Cluster expansion of a lattice gas on the square lattice: how to share the energy among clusters

The infinite square lattice consists of the integer points (x, y), with metric R² = x² + y². Each site has an occupation n = 0 or 1, and H = Σ V nᵢnⱼ + Σ W nᵢnⱼnₖ − Σ μ nᵢ, counting each pair once, with couplings labelled by symmetry class. W₁ acts on every image of the right triangle (0,0), (1,0), (0,1) (4 per site). W₂ acts on every image of the straight row (0,0), (1,0), (2,0) (2 per site).

class | R² | example | pairs per site
1 | 1 | (0,0) to (1,0) | 2
2 | 2 | (0,0) to (1,1) | 2

Bound the ground-state energy per site, E₀, for (V₁, V₂, W₁, W₂, μ) = (6, 1, 2, 1, 42), (8, 3, 3, 1, 32) and (4, 1, 1, 1, 22).

With spatial averages θ = ⟨n⟩, P = ⟨nᵢnⱼ⟩ and T = ⟨nᵢnⱼnₖ⟩, the energy per site is E = 2V₁P₁ + 2V₂P₂ + 4W₁T₁ + 2W₂T₂ − μθ. If a cluster's energy ε averages to E over its symmetry images, then E₀ ≥ min ε. Equal shares divide each coefficient by the number of such terms in the cluster. Optimized shares, from a linear program, move weight between terms that are congruent under the lattice's symmetries. Consistent marginals also allow differences of congruent products that are not in H, which average to zero too. Every bound is checked exactly on all states. The clusters need not be nested, and a site's letter also stands for its value.

sites | cluster | terms in θ, P₁, P₂, T₁, T₂ | states up to symmetry
5 | a (0,−1), b (−1,0), c (0,0), d (1,0), e (0,1) | 5, 4, 4, 4, 2 | 12
6 | a (0,0), b (1,0), c (2,0), d (0,1), e (1,1), f (2,1) | 6, 7, 4, 8, 2 | 24
9 | a (0,0), b (1,0), c (2,0), d (0,1), e (1,1), f (2,1), g (0,2), k (1,2), l (2,2) | 9, 12, 8, 16, 6 | 102
10 | a (−1,0), b (0,0), c (1,0), d (2,0), e (3,0), f (−1,1), g (0,1), k (1,1), l (2,1), m (3,1) | 10, 13, 8, 16, 6 | 288
12 | a (0,−1), b (1,−1), c (−1,0), d (0,0), e (1,0), f (2,0), g (−1,1), k (0,1), l (1,1), m (2,1), o (0,2), p (1,2) | 12, 16, 14, 24, 8 | 570

The 6-site cluster can be checked by hand. The table below lists its states up to symmetry, with their sums of the terms in θ, P₁, P₂, T₁, T₂, and their energies.
For (6, 1, 2, 1, 42), equal shares for (θ, P₁, P₂, T₁, T₂) are (−7, 12/7, 1/2, 1, 1), which gives ε₁ ≥ −172/7. Adding −(9/14)(ab + bc + de + ef) + (9/7)(ad + cf) + (3/7)(abd + ade + bcf + cef) − (3/7)(abe + bce + bde + bef), which averages to 0, gives ε₁′ ≥ −22.
For (8, 3, 3, 1, 32), equal shares are (−16/3, 16/7, 3/2, 3/2, 1), which gives ε₂ ≥ −352/21. Adding (13/84)(a + c + d + f) − (13/42)(b + e) − (11/14)(ab + bc + de + ef) + (11/7)(ad + cf), which averages to 0, gives ε₂′ ≥ −13.
For (4, 1, 1, 1, 22), equal shares are (−11/3, 8/7, 1/2, 1/2, 1), which gives ε₃ ≥ −260/21. Adding −(43/84)(ab + bc + de + ef) + (43/42)(ad + cf) + (1/28)(abd + ade + bcf + cef) − (1/28)(abe + bce + bde + bef), which averages to 0, gives ε₃′ ≥ −31/3.

abcdef | sums of its terms | 14ε₁ | 14ε₁′ | 42ε₂ | 28ε₂′ | 42ε₃ | 84ε₃′
000000 | 0, 0, 0, 0, 0 | 0 | 0 | 0 | 0 | 0 | 0
000001 | 1, 0, 0, 0, 0 | −98 | −98 | −224 | −145 | −154 | −308
000010 | 1, 0, 0, 0, 0 | −98 | −98 | −224 | −158 | −154 | −308
000011 | 2, 1, 0, 0, 0 | −172 | −181 | −352 | −261 | −260 | −563
000101 | 2, 0, 0, 0, 0 | −196 | −196 | −448 | −290 | −308 | −616
000111 | 3, 2, 0, 0, 1 | −232 | −250 | −438 | −336 | −324 | −734
001001 | 2, 1, 0, 0, 0 | −172 | −154 | −352 | −182 | −260 | −434
001010 | 2, 0, 1, 0, 0 | −189 | −189 | −385 | −261 | −287 | −574
001011 | 3, 2, 1, 1, 0 | −225 | −210 | −354 | −214 | −324 | −602
001100 | 2, 0, 0, 0, 0 | −196 | −196 | −448 | −290 | −308 | −616
001101 | 3, 1, 0, 0, 0 | −270 | −252 | −576 | −327 | −414 | −742
001110 | 3, 1, 1, 0, 0 | −263 | −272 | −513 | −364 | −393 | −829
001111 | 4, 3, 1, 1, 1 | −285 | −279 | −440 | −289 | −388 | −773
010010 | 2, 1, 0, 0, 0 | −172 | −172 | −352 | −252 | −260 | −520
010011 | 3, 2, 1, 1, 0 | −225 | −240 | −354 | −271 | −324 | −694
010101 | 3, 0, 2, 0, 0 | −280 | −280 | −546 | −364 | −420 | −840
010111 | 4, 3, 2, 2, 1 | −264 | −294 | −314 | −262 | −346 | −784
011011 | 4, 4, 2, 4, 0 | −226 | −226 | −134 | −98 | −298 | −596
011101 | 4, 2, 2, 1, 0 | −316 | −301 | −515 | −317 | −457 | −868
011110 | 4, 3, 2, 2, 0 | −278 | −308 | −356 | −290 | −388 | −868
011111 | 5, 5, 3, 5, 1 | −265 | −280 | −94 | −89 | −320 | −686
101101 | 4, 2, 0, 0, 0 | −344 | −308 | −704 | −364 | −520 | −868
101111 | 5, 4, 2, 2, 1 | −338 | −308 | −442 | −242 | −452 | −812
111111 | 6, 7, 4, 8, 2 | −252 | −252 | 168 | 112 | −252 | −504

For (6, 1, 2, 1, 42), take vacancies only where 2x + y ≡ 0 mod 4 (4-site cell). Its moments (θ, P₁, P₂, T₁, T₂) are (3/4, 1/2, 1/2, 1/4, 3/8), so E₀ ≤ −87/4. The table gives a lowest state of each cluster under equal shares, and its lower bounds. Gaps, in brackets, are relative to the ordering energy (a uniformly random configuration’s energy minus this one’s), −65/4 + 87/4 = 11/2. Consistent marginals gain nothing over optimized shares on these clusters.

sites | lowest state | equal | optimized
5 | 11011 | −158/5 (179%) | −68/3 (17%)
6 | 101101 | −172/7 (51%) | −22 (4.5%)
9 | 111101111 | −25 (59%) | −87/4
10 | 1010111011 | −1541/65 (36%) | −22 (4.5%)
12 | 111011110111 | −180/7 (72%) | −87/4

So E₀ = −87/4. On 5 sites equal shares pick 11011, which, averaged over the cluster's symmetries, gives ⟨c⟩ = 0 but ⟨a⟩ = 1, although these are congruent.

For (8, 3, 3, 1, 32), take particles only where x + y ≡ 0 mod 2 (2-site √2×√2 cell). Its moments are (1/2, 0, 1/2, 0, 0), so E₀ ≤ −13. Gaps, in brackets, are relative to the ordering energy, −35/4 + 13 = 17/4. Consistent marginals gain nothing over optimized shares on these clusters.

sites | lowest state | equal | optimized
5 | 11011 | −98/5 (155%) | −94/7 (10%)
6 | 101101 | −352/21 (89%) | −13
9 | 101101101 | −46/3 (55%) | −13
10 | 1010110101 | −1008/65 (59%) | −13
12 | 111001100111 | −328/21 (62%) | −13

So E₀ = −13.

For (4, 1, 1, 1, 22), take vacancies only where x − y ≡ 0 mod 3 (3-site cell). Its moments are (2/3, 1/3, 1/2, 1/6, 0), so E₀ ≤ −31/3. Gaps, in brackets, are relative to the ordering energy, −31/4 + 31/3 = 31/12. Consistent marginals gain nothing over optimized shares on these clusters.

sites | lowest state | equal | optimized
5 | 11011 | −78/5 (204%) | −32/3 (13%)
6 | 101101 | −260/21 (79%) | −31/3
9 | 101101101 | −34/3 (39%) | −31/3
10 | 1010111011 | −1487/130 (43%) | −31/3
12 | 111001101111 | −85/7 (70%) | −31/3

So E₀ = −31/3.

The linear programs for the two largest clusters took 0.1 s on 10 sites and 0.3 s on 12 sites.